Stability against breakup of charges (−1, −1, +2, +1) of masses (5, 5, 3, 1)

Four point charges move in continuous three-dimensional space, with H = Σ pᵢ²/2mᵢ + Σᵢ<ⱼ qᵢqⱼ/rᵢⱼ and ħ = 1. Particles 1 to 4 have charges −1, −1, +2, +1 and masses 5, 5, 3, 1. E is the bottom of the spectrum, at zero total momentum, with identical particles symmetric in space. Labels such as 13 name groups of particles. Is there a bound state, and by how much?

All bounds are rounded outwards (lower ones down, upper ones up). Percentages come from the printed numbers and, except the first trial function's, are rounded down.

By the HVZ theorem the continuum starts at the lowest breakup into two fragments. A trial energy proves binding only against lower bounds on those. A fragment with no attraction counts as 0, and a pair with attraction −g/r and ν = 1/mᵢ + 1/mⱼ has −g²/(2ν). Triples are bounded below by a verified local energy (Barta) or by their pairs. Upper bounds come from Gaussians or from their own breakups. Rounded outwards:
13, 23: g = 2, ν = 8/15, energy −3.75
14, 24: g = 1, ν = 1.2, energy [−0.416667, −0.416666]
123: [−5.629600, −5.620367], at least 49% below its pair 13
124: [−0.452465, −0.450779], at least 8.1% below its pair 14
134, 234: [−3.755720, −3.750000], not shown to be below its pair 13

The breakups, up to symmetry, are:
fragments | their charges | energy
123 + 4 | 0, +1 | [−5.629600, −5.620367]
13 + 24 | +1, 0 | [−4.166667, −4.166666]
134 + 2 | +2, −1 | [−3.755720, −3.750000]
124 + 3 | −1, +2 | [−0.452465, −0.450779]
12 + 34 | −2, +3 | 0
The lowest is 123 + 4.

A first trial function is exp(−Σ aᵢⱼrᵢⱼ²), with a₁₃ = a₂₃ = 2.7, a₁₄ = a₂₄ = 0.0013 and the rest zero. Its kinetic energy is (3/2)Σaν ≈ (3/2)(2 × 2.7 × 8/15 + 2 × 0.0013 × 1.2) ≈ 4.32. Each ⟨1/r⟩ is √(8/(πΩ)), where Ω is the pair's resistance in a network of conductances aᵢⱼ: Ω₁₂ = 0.7404, Ω₁₃ = Ω₂₃ = 0.3703, Ω₁₄ = Ω₂₄ = 384.8, Ω₃₄ = 384.8. The potential energy is 1.855 − 4 × 2.622 − 2 × 0.08135 + 2 × 0.08135 ≈ −8.63. The total, about −4.31, is 23% short of −5.629600.

Sums of such Gaussians, symmetrized and with every aᵢⱼ locally optimized as a random search adds terms, under a growing cap on their widths, give in ball arithmetic the upper bounds U. Margins are relative, and rounded down.
Gaussians | U | margin below −5.629600 | below −5.620367 (no proof) | seconds
1 | −4.9627 | −11.9% | −11.8% | 0.08
3 | −5.5437 | −1.53% | −1.37% | 0.3
8 | −5.6115 | −0.322% | −0.158% | 0.8
20 | −5.619676 | −0.177% | −0.0123% | 1.9
60 | −5.619829 | −0.174% | −0.00958% | 4.1
200 | −5.620312 | −0.165% | −9.79×10⁻⁴% | 17

The best U stays 5.5×10⁻⁵ above the fragments' upper bound, with ⟨r₁₄⟩ = 150 in the last trial state. So no binding is found, though these bounds don't exclude it. A separate splitting of H into triples gives E ≥ −5.695, so the binding energy is at most 0.0747.